The best shape of cluster for the ionic Hubbard model on the simple cubic lattice at n = 1

Spin-½ electrons move on an infinite three-dimensional lattice with sites A and B in each cell. Each cell's bonds, with the far end's cell offset in brackets, are A–B, B–A(1,0,0), B–A(0,1,0), B–A(0,0,1), B–A(0,1,1), A–B(1,−1,−1). Each site has six bonds.

  H = −Σ_bonds t T_ij + Σ_sites [(U/2) q_i² + ε q_i],

with T_ij = Σ_σ (c†_iσ c_jσ + h.c.) and q_i = n_i − 1. Here t = 1 and U = 1; ε = −2 on A; ε = 2 on B. There is n = 1 electron per site, and e is the ground-state energy per site.

Which of these clusters of five sites gives the highest lower bound on e? Sites are named by position, so B100 is site B of cell (1,0,0).
  (a) A011 B011 B101 B110 A111
  (b) A011 B011 A012 A021 B100
  (c) A011 B011 A012 B100 A101
  (d) A011 B011 A012 B100 B101
  (e) A000 B000 A001 A010 A011
  (f) B000 B001 B010 A011 B011
  (g) A011 B011 A012 B100 A111
  (h) A011 B011 B100 B101 A111

Bounds are rounded outwards (lower ones down, upper ones up), and a tiny safety margin can shift even round values. Gaps come from the printed numbers.

Averaging a ground state over the lattice's symmetries keeps its energy and gives equivalent terms equal means. So if a cluster operator h has the same total coefficient, for each type of term, as one cell of H − μ Σ q_i, then 2e = ⟨h⟩, which is at least the lowest level λ of h over all sectors of particle number and Sᶻ. Each bound has its own best μ, and a cluster's means refer to a mixture of the lowest states of h with the right density. A cell has six bonds, so with the sites numbered as listed, equal weights are:
cluster | bonds | shape | weight of a bond | of a site (A, B)
(a) | 12 25 35 45 | tree | 3/2 | 1/2, 1/3
(b) | 12 15 23 24 | tree | 3/2 | 1/3, 1/2
(c) | 12 14 23 45 | path | 3/2 | 1/3, 1/2
(d) | 12 14 23 35 | path | 3/2 | 1/2, 1/3
(e) | 12 23 24 25 | star | 3/2 | 1/4, 1
(f) | 14 24 34 45 | star | 3/2 | 1, 1/4
(g) | 12 14 23 25 45 | 4-ring, one dangling site | 6/5 | 1/3, 1/2
(h) | 12 13 25 35 45 | 4-ring, one dangling site | 6/5 | 1/2, 1/3

Upper bounds come from trial states. Uncorrelated sites, filled at random so as to minimize just the on-site terms, have energy −1.5. A Hartree–Fock state with no appreciable local spins and about equal densities on equivalent sites gives e ≤ −2.6170. Separate rods holding 2/3 of the bonds, in matrix-product states of bond dimension 50, give e ≤ −2.3212. A gap is the distance from a lower bound to −2.6170, relative to the energy −1.5 + 2.6170 = 1.1170 gained over the uncorrelated sites.

Each bound is at its best μ. N lists the particle numbers in one optimal mixture, with uncertified probabilities.
cluster | equal weights | optimized weights | gap | N | seconds
(a) | −4.1697 | −3.7117 | 98% | 4 (0.52), 5 (0.40), 6 (0.08) | 0.3
(b) | −4.1697 | −3.7117 | 98% | 4 (0.08), 5 (0.40), 6 (0.52) | 0.2
(c) | −4.2963 | −4.2138 | 143% | 4 (0.04), 5 (0.48), 6 (0.48) | 0.1
(d) | −4.2963 | −4.2138 | 143% | 4 (0.48), 5 (0.48), 6 (0.04) | 0.1
(e) | −3.3054 | −3.3054 | 62% | 6 (0.77), 8 (0.23) | 0.1
(f) | −3.3054 | −3.3054 | 62% | 2 (0.23), 4 (0.77) | 0.1
(g) | −3.7077 | −3.5712 | 85% | 5 (0.46), 6 (0.54) | 0.2
(h) | −3.7077 | −3.5712 | 85% | 4 (0.54), 5 (0.46) | 0.2

Clusters (e) and (f) tie for best either way. More bonds do not settle it: (g) has 5, against 4 in (e).

The weights of (d), at μ = 0.82, round to
  h = −4.01(T_12 + T_23)/2 − 1.99(T_14 + T_35)/2 + 0.5(q_1² + q_3²)/2 + 0.51 q_2² − 0.01(q_4² + q_5²)/2 − 2.82(q_1 + q_3)/2 + 1.43 q_2 − 0.25(q_4 + q_5)/2.
With 0, 1, 2, … electrons the lowest levels are about 2.64, −1.04, −4.56, −6.56, −8.428, −8.428, −8.426, −7.98, −7.53, −4.33, −0.64. The proved minimum gives e ≥ −8.4277/2 ≥ −4.2139. A separate certificate, not shown, has less rounded coefficients, and its own minimum over all particle numbers gives −4.2138.

For (e) the weights, at μ = −1.56, round to
  h = −6(T_12 + T_23 + T_24 + T_25)/4 + 0.5(q_1² + q_3² + q_4² + q_5²)/4 + 0.5 q_2² − 0.44(q_1 + q_3 + q_4 + q_5)/4 + 3.56 q_2.
The levels are about −2.12, −4.13, −6.05, −6.24, −6.43, −6.609, −6.610, −6.611, −6.611, −1.54, 4.12. The proved minimum gives e ≥ −6.6115/2 ≥ −3.3058. A separate certificate with less rounded coefficients gives −3.3054.

The gap 0.6884 of (e) splits among the terms of H by the difference of their uncertified means:
term | coefficient per site | mean in the bound | in the best trial state | part of the gap
T_ij | −3 | 0.872 | 0.539 | 0.999
q_i² on A | 0.25 | 0.541 | 0.733 | 0.048
q_i² on B | 0.25 | 0.608 | 0.733 | 0.031
q_i on A | −1 | 0.488 | 0.683 | −0.195
q_i on B | 1 | −0.488 | −0.683 | −0.195

Two shapes can share H, each adding its own λ. Pairing (e) with (f) gives −3.2905, and pairing it with (a), (b), (c), (d), (g) or (h) gains nothing at this precision.

Result: −3.2905 ≤ e ≤ −2.6170, a gap of 60%. The lower bound comes from pairing (e) with (f), by a separate certificate that is not shown.

With U set to zero, the optimized bounds become (a) −4.0001, (b) −4.0001, (c) −4.5119, (d) −4.5119, (e) −3.6056, (f) −3.6056, (g) −3.8961 and (h) −3.8961, so the lead is unchanged.